Cutting a C₂₄H₁₈ hydrocarbon with four hexagons into fragments: lower bounds in the Hubbard model

The molecule is C₂₄H₁₈, with the SMILES C=Cc1ccc(C=Cc2ccc3c(ccc4ccccc43)c2)cc1. Its 24 carbons, numbered in that order, have one π orbital each, and the 27 bonds are 1–2–…–21, 23–24, 3–24, 6–23, 9–22, 12–21, 13–22 and 16–21. The Hamiltonian is H = −t Σ hᵢⱼ + U Σ nᵢ↑nᵢ↓, where hᵢⱼ = Σσ (c†ᵢσ cⱼσ + h.c.) hops along a bond. Here t = 1 and U = 6, so energies are in units of t.

We bound E₀, the lowest energy of this finite lattice model with 24 π electrons, using interacting pieces of at most six atoms.

Bounds are rounded outwards (lower ones down, upper ones up, after a tiny safety margin that can shift even round values). Gaps and percentages come from the printed numbers.

From above, the best determinant found, which breaks spin symmetry with |n↑ − n↓| up to 0.94, gives −8.675 and a matrix-product state of bond dimension 300 gives E₀ ≤ −11.127, with a hopping energy of −20.6. For a lower bound, put xᵢ = nᵢ − 1 and qᵢ = xᵢ²/2. Since Σxᵢ = 0, the on-site terms equal 6Σqᵢ. If H is cut into pieces, E₀ is at least the sum of their lowest eigenvalues, each taken over all electron numbers N and spins S (Anderson's bound).

Start with the bonds. Each term is shared equally among those of the 27 pieces that contain it. Like pieces share a row.

piece | how many | N, S | energy ≥
−h₁₂ + 6q₁ + 3q₂ | 1 | 2, 0 | −0.7604
−h₂₃ + 3q₂ + 2q₃ | 15 | 2, 0 | −1.1085
−h₄₅ + 3(q₄ + q₅) | 8 | 2, 0 | −1.0001
−h₁₂,₁₃ + 2(q₁₂ + q₁₃) | 3 | 2, 0 | −1.2361

So E₀ ≥ −0.7604 − 15×1.1085 − 8×1.0001 − 3×1.2361 = −29.0970. The pieces' ground states disagree: ⟨q₂⟩ is 0.063 in {1, 2} but 0.117 in {2, 3} (the symmetry-averaged trial state has 0.058). Moving a little of a term to the piece where it contributes the higher energy raises the sum.

The next table tunes the shares, then adds a free-electron piece that spans the whole graph (its minimum is −Σ|one-electron levels|), and then lets overlapping pieces trade terms Sᵢ·Sⱼ, xᵢxⱼ and longer hops that cancel in the sum. A piece that lies inside a larger one is dropped. A linking piece is a bond that those rings miss, with its neighbours if that makes at most six.

pieces | how many | atoms in each | equal | tuned | free piece | trades | gap/hopping energy | seconds
bonds | 27 | 2 | −29.10 | −28.91 | −24.32 | −24.32 | 64% | 6.9
stars (an atom and its neighbours) | 23 | 3–4 | −16.89 | −13.94 | −13.94 | −13.82 | 13% | 11
connected triples | 37 | 3 | −18.69 | −16.06 | −16.06 | −16.02 | 24% | 10
hexagons with linking pieces | 8 | 4–6 | −14.98 | −13.60 | −13.60 | −13.47 | 11% | 26
connected sets of four | 57 | 4 | −17.95 | −13.48 | −13.48 | −13.02 | 9.2% | 100
bonds with all their neighbours | 26 | 4–6 | −16.28 | −12.94 | −12.94 | −12.57 | 7.0% | 66

For the bonds with all their neighbours, the three steps remove 65%, 0% and 7% of the equal shares' gap. The connected sets of four end above the hexagons with linking pieces, although the latter have up to six atoms.

Here is a whole certificate on the hexagons with linking pieces, with the shares from the column “tuned” rounded. One piece is left with no terms. A piece's slack is its mean in the trial state less its bound.

piece | copies | N, S | energy ≥ | slack
−(h₁₂ + h₂₃) − 0.3(h₃₄ + h₃,₂₄) + 6(q₁ + q₂) + 4.2q₃ + 0.2(q₄ + q₂₄) | 1 | 5, 1/2 | −1.184 | 0.094
−0.7(h₃₄ + h₃,₂₄) − (h₄₅ + h₂₃,₂₄) − 0.5(h₅₆ + h₆,₂₃) + 1.8q₃ + 5.8(q₄ + q₂₄) + 5.5(q₅ + q₂₃) + 0.3q₆ | 1 | 6, 0 | −2.123 | 0.173
−0.5(h₅₆ + h₆,₂₃ + h₇₈) − h₆₇ + 0.5(q₅ + q₈ + q₂₃) + 5.7q₆ + 5.5q₇ | 1 | 5, 1/2 | −1.142 | 0.188
−0.5h₇₈ − h₈₉ − 0.6h₉,₁₀ − 0.4h₉,₂₂ + 0.5q₇ + 5.5q₈ + 5.8q₉ + 1.1q₁₀ − 0.1q₂₂ | 1 | 4, 0 or 6, 0 | −1.158 | 0.220
−0.4(h₉,₁₀ + h₁₂,₁₃) − 0.6h₉,₂₂ − (h₁₀,₁₁ + h₁₁,₁₂ + h₁₃,₂₂) + 0.2q₉ + 4.9q₁₀ + 6q₁₁ + 2.3q₁₂ + 3.1q₁₃ + 6.1q₂₂ | 1 | 6, 0 | −2.367 | 0.445
−0.6(h₁₂,₁₃ + h₁₆,₂₁) − (h₁₂,₂₁ + h₁₃,₁₄ + h₁₄,₁₅ + h₁₅,₁₆) + 3.7q₁₂ + 2.9q₁₃ + 6(q₁₄ + q₁₅) + 3.2q₁₆ + 4q₂₁ | 1 | 6, 0 | −2.868 | 0.975
−(h₁₆,₁₇ + h₁₇,₁₈ + h₁₈,₁₉ + h₁₉,₂₀ + h₂₀,₂₁) − 0.4h₁₆,₂₁ + 2.8q₁₆ + 6(q₁₇ + q₁₈ + q₁₉ + q₂₀) + 2q₂₁ | 1 | 6, 0 | −2.775 | 0.394

So E₀ ≥ −1.184 − 2.123 − 1.142 − 1.158 − 2.367 − 2.868 − 2.775 = −13.617. The slacks add up to 2.489, which is this certificate's gap up to rounding, and 39% of that lies in the piece on {12, 13, 14, 15, 16, 21}. The best entry in the table of all the cuts gives −12.57 ≤ E₀ ≤ −11.127.